Handy–Bessis bounds for a superconducting island with Josephson energy −6 cos φ − 1.6 cos 2φ + 1.6 sin 3φ

A superconducting island has H = 4n² + V in units of its charging energy e²/2C, with V = −6 cos φ − 1.6 cos 2φ + 1.6 sin 3φ. The phase φ has period 2π, and n = −i d/dφ counts Cooper pairs, with no cut-off. V has a local minimum of −8.31 at φ ≈ −0.273; a local minimum of 2.79 at φ ≈ −2.60; a local maximum of 4.09 at φ ≈ −1.88; a local maximum of 6.00 at φ ≈ 2.63. Bound the lowest level, E₀.

Bounds, including derived ones, are rounded outwards (lower ones down, upper ones up). Widths come from the printed numbers.

The lowest state has no node, so cₜ = ∫ψ cos tφ dφ and sₜ = ∫ψ sin tφ dφ are the moments of a positive measure. For a test function h, (H − E)h = R with
  R = −4h″ + (−6 cos φ − 1.6 cos 2φ + 1.6 sin 3φ − E)h.
At E = E₀, ∫Rψ dφ = 0. Taking h = cos tφ and sin tφ gives
  −0.8cₜ₊₂ − 3cₜ₊₁ + [4t² − E]cₜ − 3cₜ₋₁ − 0.8cₜ₋₂ + 0.8sₜ₊₃ − 0.8sₜ₋₃ = 0
  −0.8cₜ₊₃ + 0.8cₜ₋₃ − 0.8sₜ₊₂ − 3sₜ₊₁ + [4t² − E]sₜ − 3sₜ₋₁ − 0.8sₜ₋₂ = 0
With c₀ = 1, in terms of E, c₁, s₁, c₂, s₂ and c₃,
  s₃ = 0.625E + 3.75c₁ + c₂
  c₄ = −0.625E − 3.75c₁ + 6s₁ − 1.25Es₁ − 3.75s₂
  s₄ = 3.75 − 4c₁ + 1.25Ec₁ + 3.75c₂ − s₂ + c₃
  c₅ = (−120 − 75E − 290c₁ − 40Ec₁ − 120s₁ − 240c₂ + 672s₂ − 40Es₂ − 32c₃)/32
  s₅ = 1 − 0.625E + 5s₁ − 1.25Es₁ − 20c₂ + 1.25Ec₂ − 3.75s₂ + 3.75c₃

Their Toeplitz matrix must be positive. Where that fails, some h has R > 0, which the integral above forbids at E₀. At E = −4.2,
  h = 156 + 90 cos φ − 20 sin φ + 40 cos 2φ + cos 3φ − 10 sin 3φ
  h″ = −90 cos φ + 20 sin φ − 160 cos 2φ − 9 cos 3φ + 90 sin 3φ
  R = 345.2 − 390.8 cos φ − 140 sin φ + 269.4 cos 2φ + 162 sin 2φ − 151.8 cos 3φ − 136.4 sin 3φ − 19 cos 4φ + 102 sin 4φ − 0.8 cos 5φ + 40 sin 5φ + 8 cos 6φ + 0.8 sin 6φ
R is positive, with minimum 7.0 at φ ≈ −0.235. As h > 0 too, the local energy E + R/h exceeds E, and E₀ > −4.2 (Barta).
At E = −2.3,
  h = −42 − 60 cos φ − 6 sin φ − 15 cos 2φ + 2 sin 2φ − cos 3φ + 3 sin 3φ
  h″ = 60 cos φ + 6 sin φ + 60 cos 2φ − 8 sin 2φ + 9 cos 3φ − 27 sin 3φ
  R = 97.8 − 30.6 cos φ − 63 sin φ − 29.1 cos 2φ − 2.4 sin 2φ + 54.7 cos 3φ + 46.5 sin 3φ + 19.8 cos 4φ − 58.6 sin 4φ − 0.8 cos 5φ − 14.4 sin 5φ − 2.4 cos 6φ − 0.8 sin 6φ
R is positive, with minimum 3.9 at φ ≈ 0.576. Here h changes sign at φ ≈ −2.02 and 2.57. Kept only where h < 0, so that hR < 0, the test function is a trial state of energy below E, so E₀ < −2.3.
The table has the best bounds found as more moments are used, each with an exactly checked h. Diagonalization guides the search for E. The interval's width is relative to the first excitation energy, E₁ − E₀ ≈ 7.27.

moments up to | matrix size | E₀ | width | seconds
harmonic 4 | 5 | [−6.7, 1.6] | 1.1 | 0.03
harmonic 6 | 7 | [−4.0, −2.6] | 0.19 | 0.03
harmonic 8 | 9 | [−3.405, −3.332] | 0.010 | 0.05
harmonic 10 | 11 | [−3.3703, −3.3674] | 4.0×10⁻⁴ | 0.07
harmonic 12 | 13 | [−3.368854, −3.368785] | 9.5×10⁻⁶ | 0.08
harmonic 14 | 15 | [−3.3688201, −3.3688189] | 1.7×10⁻⁷ | 0.1

Perturbation theory about the free island multiplies its lowest state by 1 + h₁ + h₂ + …, with
  h₁ = (135 cos φ + 9 cos 2φ − 4 sin 3φ)/90
Its partial sums, of the terms as rounded, compare with the best bounds on E₀ as follows.

order | energy term | sum | (sum − nearer bound)/(E₁ − E₀)
0 and 1 | 0 | 0 | 0.46
2 | −2077/450 ≈ −4.62 | −4.62 | −0.17
3 | −1.35 | −5.97 | −0.36
4 | ≈ 4.20 | −1.77 | 0.22
5 | ≈ 3.79 | 2.02 | 0.74
6 | ≈ −7.51 | −5.49 | −0.29

Let E* be the lowest level for V = −3 cos φ − 1.6 cos 2φ + 1.6 sin 3φ. With test functions h,
  R = −4h″ + (−3 cos φ − 1.6 cos 2φ + 1.6 sin 3φ − E)h
  −0.8cₜ₊₂ − 1.5cₜ₊₁ + [4t² − E]cₜ − 1.5cₜ₋₁ − 0.8cₜ₋₂ + 0.8sₜ₊₃ − 0.8sₜ₋₃ = 0
  −0.8cₜ₊₃ + 0.8cₜ₋₃ − 0.8sₜ₊₂ − 1.5sₜ₊₁ + [4t² − E]sₜ − 1.5sₜ₋₁ − 0.8sₜ₋₂ = 0
  s₃ = 0.625E + 1.875c₁ + c₂
  c₄ = −0.625E − 1.875c₁ + 6s₁ − 1.25Es₁ − 1.875s₂
  s₄ = 1.875 − 4c₁ + 1.25Ec₁ + 1.875c₂ − s₂ + c₃
At E = −2,
  h = 610 + 340 cos φ − 70 sin φ + 100 cos 2φ − 20 sin 2φ + cos 3φ − 30 sin 3φ
  h″ = −340 cos φ + 70 sin φ − 400 cos 2φ + 80 sin 2φ − 9 cos 3φ + 270 sin 3φ
  R = 606 − 228.8 cos φ − 342 sin φ + 256.5 cos 2φ + 62 sin 2φ − 384 cos 3φ − 78 sin 3φ − 25.5 cos 4φ + 333 sin 4φ + 15.2 cos 5φ + 104 sin 5φ + 24 cos 6φ + 0.8 sin 6φ
R is positive, with minimum 49 at φ ≈ −0.253. Also h > 0, so E* > −2.
At E = −0.56,
  h = −57 − 51 cos φ − 2 sin φ − 10 cos 2φ + 2 sin 2φ − cos 3φ + 3 sin 3φ
  h″ = 51 cos φ + 2 sin φ + 40 cos 2φ − 8 sin 2φ + 9 cos 3φ − 27 sin 3φ
  R = 54.98 − 3.36 cos φ − 24.12 sin φ + 2 cos 2φ − 9.18 sin 2φ + 19.24 cos 3φ + 17.08 sin 3φ + 11.1 cos 4φ − 46.9 sin 4φ − 0.8 cos 5φ − 10.4 sin 5φ − 2.4 cos 6φ − 0.8 sin 6φ
R is positive, with minimum 0.68 at φ ≈ 1.82. Here h < 0, so the local energy E + R/h is below E, and E* < −0.56.
Moments up to harmonic 14 put E* in [−1.2722717, −1.2722705], and E* − E₀ in [2.0965472, 2.0965496].